Band minimum with anisotropic spin–orbit coupling, in an oblique lattice with plane group p1

A spin-½ particle in the infinite plane has H = p² + p₁σy − 0.5 p₂σx + V, where p₁ and p₂ are the components of −i∇ along ∇x and across it (on the side of ∇y), and

V = −0.2 C₁ − 0.2 C₂ − 0.3 C₃
C₁ = cos x
C₂ = sin y
C₃ = cos(x − y)

The coordinates are the phases bᵢ·r of the cell's reciprocal basis, so ∇² = ∂x² + 0.5∂x∂y + 1.25∂y², with energies in units of ħ²b₁²/2m. Reciprocal vectors G = (h, j) have integer entries, and |G|² = h² + 0.5hj + 1.25j². Bound its least energy E₁ over all Bloch vectors. Γ is the point k = 0.

Bounds are rounded outwards (lower ones down, upper ones up), and squared distances are rounded up. Percentages come from the printed numbers.

Term by term V ≥ −(0.2×1 + 0.2×1 + 0.3×1) = −0.7, and subdividing the cell proves V ≥ v = −0.61. First bound E₀, the least energy of p² + V, whose eigenfunction is positive and so fully symmetric.

function | t = p² | mean square
f₁ = 1 | 0 | 1
f₂ = cos x | 1 | 1/2
f₃ = sin x | 1 | 1/2
f₄ = cos y | 1.25 | 1/2
f₅ = sin y | 1.25 | 1/2
f₆ = cos(x − y) | 1.75 | 1/2
f₇ = cos(2x − y) | 4.25 | 1/2
f₈ = sin(x − 2y) | 5 | 1/2
f₉ = cos(2x − 2y) | 7 | 1/2

C₁f₁ = f₂
C₂f₁ = f₅
C₃f₁ = f₆
Vf₁ = −0.2 f₂ − 0.2 f₅ − 0.3 f₆
C₁f₆ = (1/2) f₄ + (1/2) f₇
C₂f₆ = (1/2) f₃ − (1/2) f₈
C₃f₆ = (1/2) f₁ + (1/2) f₉
Vf₆ = −0.15 f₁ − 0.1 f₃ − 0.1 f₄ − 0.1 f₇ + 0.1 f₈ − 0.15 f₉

Orthogonal to f₁ and f₆, p² + V ≥ t + v ≥ 1 − 0.61 = 0.39. So E = −0.094 is a lower bound if the Schur complement of p² + V − E on f₁ and f₆ is nonnegative. Each other function lowers that by at most the product of its couplings over t + v − E, which leaves [[a, b], [b, c]], with
a = 0.094 − 0.02/0.484 − 0.02/0.734 ≥ 0.0254
c = 0.922 − 0.005/0.484 − 0.005/0.734 − 0.005/3.734 − 0.005/4.484 − 0.01125/6.484 ≥ 0.9006
b = −0.15
As a > 0 and ac ≥ b², E₀ ≥ −0.094. From above, f₁ + u f₆ has energy (−0.3 u + 0.875 u²)/(1 + 0.5 u²), and u = 0.17 gives E₀ ≤ −0.025. More functions give −0.0616 ≤ E₀ ≤ −0.0615.

Without V the least energy is min [p² − |p|] = −0.25, so E₁ ≥ −0.860. Multiplying the minimizing spinor plane wave by that eigenfunction gives E₁ ≤ E₀ − 0.25 ≤ −0.311. Completing squares, H = (p₁ + 0.5σy)² + (p₂ − 0.25σx)² − 0.3125 + V. A gauge field, even a matrix one, can't bring the kinetic energy below that of the spinor's modulus, so this diamagnetic inequality gives E₁ ≥ E₀ − 0.3125 ≥ −0.375. Or give a share s of p² to the spin terms and the rest to V, and add the two parts' least energies. These rows include the best of s = 0.1, 0.2, …, 0.9:

s | spin part ≥ | lattice part ≥ | E₁ ≥
0.5 | −0.500 | −0.121 | −0.621
0.7 | −0.358 | −0.189 | −0.547
0.9 | −0.278 | −0.345 | −0.623

The equal energies at ±k (time reversal) leave 1/2 of the zone, a polygon with corners (5/38, −10/19), (−5/38, 10/19), (23/38, −8/19), (15/38, 8/19) and (15/38, −11/19). Keep 82 spinor waves, and use H ≥ p² − |p| − 0.61 on the rest, with |p| ≥ |G| − max |k|, in a Schur complement at energy 0.5, to get a lower matrix. Cut the domain into cells, and let μ be the lower matrix's least eigenvalue at k, which is at most the lowest band there. For any point c, μ − |k − c|² is concave in k, so its least value at the corners bounds the whole cell. With rounded entries, eight triangles give E₁ ≥ −0.332:

corners | μ there | c | squared distance to c | least difference
(0, 0), (−5/38, 10/19), (15/38, 8/19) | −0.162, −0.158, −0.213 | (0.19, 0.26) | 0.146, 0.150, 0.091 | −0.308
(5/38, −10/19), (0, 0), (5/19, −1/19) | −0.158, −0.162, −0.266 | (0.22, −0.21) | 0.147, 0.081, 0.037 | −0.305
(5/38, −10/19), (23/38, −8/19), (5/19, −1/19) | −0.158, −0.213, −0.266 | (0.31, −0.25) | 0.152, 0.099, 0.047 | −0.313
(5/38, −10/19), (23/38, −8/19), (15/38, −11/19) | −0.158, −0.213, −0.213 | (0.42, −0.46) | 0.099, 0.040, 0.020 | −0.257
(5/19, −1/19), (0, 0), (15/38, 8/19) | −0.266, −0.162, −0.213 | (0.32, 0.15) | 0.061, 0.155, 0.108 | −0.327
(5/19, −1/19), (1/2, 0), (25/76, 7/38) | −0.266, −0.317, −0.294 | (0.44, 0.05) | 0.054, 0.006, 0.028 | −0.323
(5/19, −1/19), (23/38, −8/19), (1/2, 0) | −0.266, −0.213, −0.317 | (0.52, −0.11) | 0.063, 0.115, 0.015 | −0.332
(25/76, 7/38), (1/2, 0), (15/38, 8/19) | −0.294, −0.317, −0.213 | (0.47, 0.11) | 0.022, 0.015, 0.115 | −0.332

Ritz's value at about (0.485, 0.056), found by the bisection below, gives E₁ ≤ −0.318673. The slack is the distance to the best upper bound, as a share of E₀ − E₁ ≈ 0.257. Now bisect the worst cell repeatedly, each half keeping its parent's bound if that is better. Here the corner values and distances aren't rounded.

method | E₁ ≥ | slack | time
diamagnetic | −0.375 | 22% | –
sharing, s = 0.7 | −0.547 | 89% | –
three triangles | −0.522 | 79% | 19 ms
eight triangles | −0.330 | 4.4% | 70 ms
30 triangles | −0.31880 | 0.049% | 0.3 s
120 triangles | −0.318674 | 0.00039% | 1.3 s

So −0.318674 ≤ E₁ ≤ −0.318673. At Γ the band is at least −0.162, so the minimum isn't there. The spin terms gain between 1.02 and 1.03 times what they do without V. At other couplings:

spin–orbit terms times | E₀ − E₁ | without V | a near-best k
0.5 | [0.063, 0.064] | 0.063 | (0.25, 0.0008)
1 | [0.257, 0.258] | 0.250 | (0.49, 0.06)
1.5 | [0.569, 0.570] | 0.563 | (0.25, 0.0006)